A one-dimensional cluster ABCD with contact forces

The real line holds one particle A of mass 1, one particle B of mass 1, one particle C of mass 1 and one particle D of mass 9. H = Σpᵢ²/2mᵢ + Σgᵢⱼδ(xᵢ − xⱼ) over six pairs (ħ = 1), where g(AB) = −1, g(AC) = −1, g(AD) = 0, g(BC) = −1, g(BD) = −1 and g(CD) = −4. Is ABCD stable, and where is the bottom E of its spectrum?

Decimal bounds, including those on the margin of stability, are rounded outwards (lower ones down, upper ones up). Percentages come from the printed bounds.

A pair of reduced mass μ has the cusp exp(−κ|x|), with κ = −μg: κ(AB) = 1 × 1/2 = 1/2, κ(AC) = 1 × 1/2 = 1/2, κ(AD) = 0 × 9/10 = 0, κ(BC) = 1 × 1/2 = 1/2, κ(BD) = 1 × 9/10 = 9/10 and κ(CD) = 4 × 9/10 = 18/5. So AB is bound at −½ × 1/2 × 1 = −1/4, AC is bound at −½ × 1/2 × 1 = −1/4, BC is bound at −½ × 1/2 × 1 = −1/4, BD is bound at −½ × 9/10 × 1 = −9/20 and CD is bound at −½ × 18/5 × 4 = −36/5.

Hall–Post: the internal kinetic energy is the sum of the pairs' relative ones with weights (mᵢ + mⱼ)/12, and each weight divides that pair's energy. That gives E ≥ −(1/4)/(1/6) − (1/4)/(1/6) − (1/4)/(1/6) − (9/20)/(5/6) − (36/5)/(5/6) = −342/25 = −13.6800.

Barta: E is at least the least Hψ/ψ of any positive ψ. The product ψ of the six cusps cancels every δ, and decays in each gap at the rate a = Σκ of the pairs spanning it. With vᵢ = −∂ᵢ ln ψ/mᵢ, the twelve orderings up to reflection have
ordering | a | v | Hψ/ψ = −Σ½mv² | probability, rounded to sum to 1
ABCD | 1, 19/10, 9/2 | −1, −9/10, −13/5, 1/2 | −541/100 | 0.1632
ABDC | 1, 19/10, 23/5 | −1, −9/10, −3/10, 23/5 | −1189/100 | 0.1597
ACBD | 1, 23/5, 9/2 | −1, −18/5, 1/10, 1/2 | −811/100 | 0.0674
ACDB | 1, 23/5, 19/10 | −1, −18/5, 3/10, 19/10 | −919/100 | 0.1597
ADBC | 1, 11/2, 23/5 | −1, −1/2, 9/10, 23/5 | −1261/100 | 0.0552
ADCB | 1, 11/2, 19/10 | −1, −1/2, 18/5, 19/10 | −991/100 | 0.1335
BACD | 19/10, 19/10, 9/2 | −19/10, 0, −13/5, 1/2 | −631/100 | 0.0859
BADC | 19/10, 19/10, 23/5 | −19/10, 0, −3/10, 23/5 | −1279/100 | 0.0840
BCAD | 19/10, 11/2, 9/2 | −19/10, −18/5, 1, 1/2 | −991/100 | 0.0297
BDAC | 19/10, 23/5, 23/5 | −19/10, −3/10, 0, 23/5 | −1279/100 | 0.0347
CABD | 23/5, 23/5, 9/2 | −23/5, 0, 1/10, 1/2 | −1171/100 | 0.0147
CBAD | 23/5, 11/2, 9/2 | −23/5, −9/10, 1, 1/2 | −1261/100 | 0.0123
The least value, in BADC and BDAC, proves E ≥ −1279/100 = −12.7900. The probabilities go as 1/Πa, and averaging with their unrounded values gives E ≤ −9.4964.

The v need not be a gradient. Squaring ∂ᵢ + mᵢvᵢ proves E ≥ −max Σ½mv² whenever the separation speeds of two neighbours, before and after their exchange, add up to at least −2g: 2 for AB, 2 for AC, 0 for AD, 2 for BC, 2 for BD and 8 for CD. The optimum rounds to this, with v reversed and negated in mirror images.
ordering | v | Σ½mv²
ABCD | −1.82, −1.45, −3.11, 0.71 | 9.81195
ABDC | −1.43, −1.11, −0.16, 4.02 | 9.8339
ACBD | −1.72, −3.68, −0.02, 0.6 | 9.8706
ACDB | −1.41, −3.65, 0.37, 1.75 | 9.8026
ADBC | −1.01, −0.41, 0.64, 4.09 | 9.83535
ADCB | −1.09, −0.49, 3.49, 2.04 | 9.84535
BACD | −2.28, −0.65, −3.14, 0.68 | 9.82105
BADC | −1.86, −0.18, −0.21, 3.97 | 9.8249
BCAD | −2.16, −3.39, 1.1, 0.5 | 9.80885
BDAC | −1.69, −0.24, −0.21, 4.03 | 9.82975
CABD | −4.18, −0.22, −0.06, 0.49 | 9.84265
CBAD | −4.04, −0.81, 1.03, 0.43 | 9.85135
In ACDB, for instance, AC has −2.24 + 4.24 = 2 with CADB, CD has 4.02 + 3.98 = 8 with ADCB and DB has 1.38 + 0.62 = 2 with ACBD. Hence E ≥ −9.8706.

For an upper bound, let the rate in a gap depend freely on the two groups that it separates: a = 1.3 for A–BCD, 1.9 for B–ACD, 4.2 for C–ABD, 5.2 for D–ABC, 2.4 for AB–CD, 4.9 for AC–BD and 5.4 for AD–BC.
ordering | probability, rounded to sum to 1 | v | Σ½mv² | contacts Σga
ABCD | 0.1194 | −1.3, −1.1, −2.8, 26/45 | 6.872 | −1.3 − 2.4 − 20.8 = −24.5
ABDC | 0.1478 | −1.3, −1.1, −0.2, 4.2 | 10.45 | −1.3 − 2.4 − 16.8 = −20.5
ACBD | 0.0585 | −1.3, −3.6, −0.3, 26/45 | 8.872 | −1.3 − 4.9 − 5.2 = −11.4
ACDB | 0.1601 | −1.3, −3.6, 1/3, 1.9 | 9.630 | −1.3 − 19.6 − 1.9 = −22.8
ADBC | 0.0657 | −1.3, −41/90, 1.2, 4.2 | 11.32 | −5.4 − 4.2 = −9.6
ADCB | 0.1453 | −1.3, −41/90, 3.5, 1.9 | 9.709 | −21.6 − 1.9 = −23.5
BACD | 0.0817 | −1.9, −0.5, −2.8, 26/45 | 7.352 | −1.9 − 2.4 − 20.8 = −25.1
BADC | 0.1012 | −1.9, −0.5, −0.2, 4.2 | 10.93 | −1.9 − 16.8 = −18.7
BCAD | 0.0363 | −1.9, −3.5, 0.2, 26/45 | 9.452 | −1.9 − 5.4 = −7.3
BDAC | 0.0495 | −1.9, −1/3, 0.7, 4.2 | 11.37 | −1.9 − 4.2 = −6.1
CABD | 0.0181 | −4.2, −0.7, −0.3, 26/45 | 10.61 | −4.2 − 4.9 − 5.2 = −14.3
CBAD | 0.0164 | −4.2, −1.2, 0.2, 26/45 | 11.06 | −4.2 − 5.4 = −9.6
The unrounded entries give E ≤ −9.6763, and sums of 3, 8 and 24 such functions give −9.6976, −9.7233 and −9.7364 (1.2 s).

Against E ≤ −9.7364, relative gaps are 41% for Hall–Post, 31% for Barta and 0.94% for the unrounded v, whose bound is −9.8280 (30 ms). Uncertified, the optimum's multipliers (and the trial state) give probability 0.167 (0.165) to ACDB, 0.153 (0.150) to ADCB and 0.142 (0.148) to ABDC, the trial state's three likeliest orderings, while ⟨δ⟩ is 0.93 (0.90) for AB, 1.08 (0.99) for AC, 0.94 (0.98) for AD, 1.37 (1.30) for BC, 1.51 (1.51) for BD and 3.69 (3.69) for CD.

The same bound on the fragments gives thresholds of at least −8.6610 for A + BCD, at least −7.6351 for B + ACD, −149/20 for AB + CD, −1 for D + ABC, at least −0.7971 for C + ABD, −7/10 for AC + BD and −1/4 for AD + BC. So ABCD is stable, by at least 1.0754, or about 11% of |E|.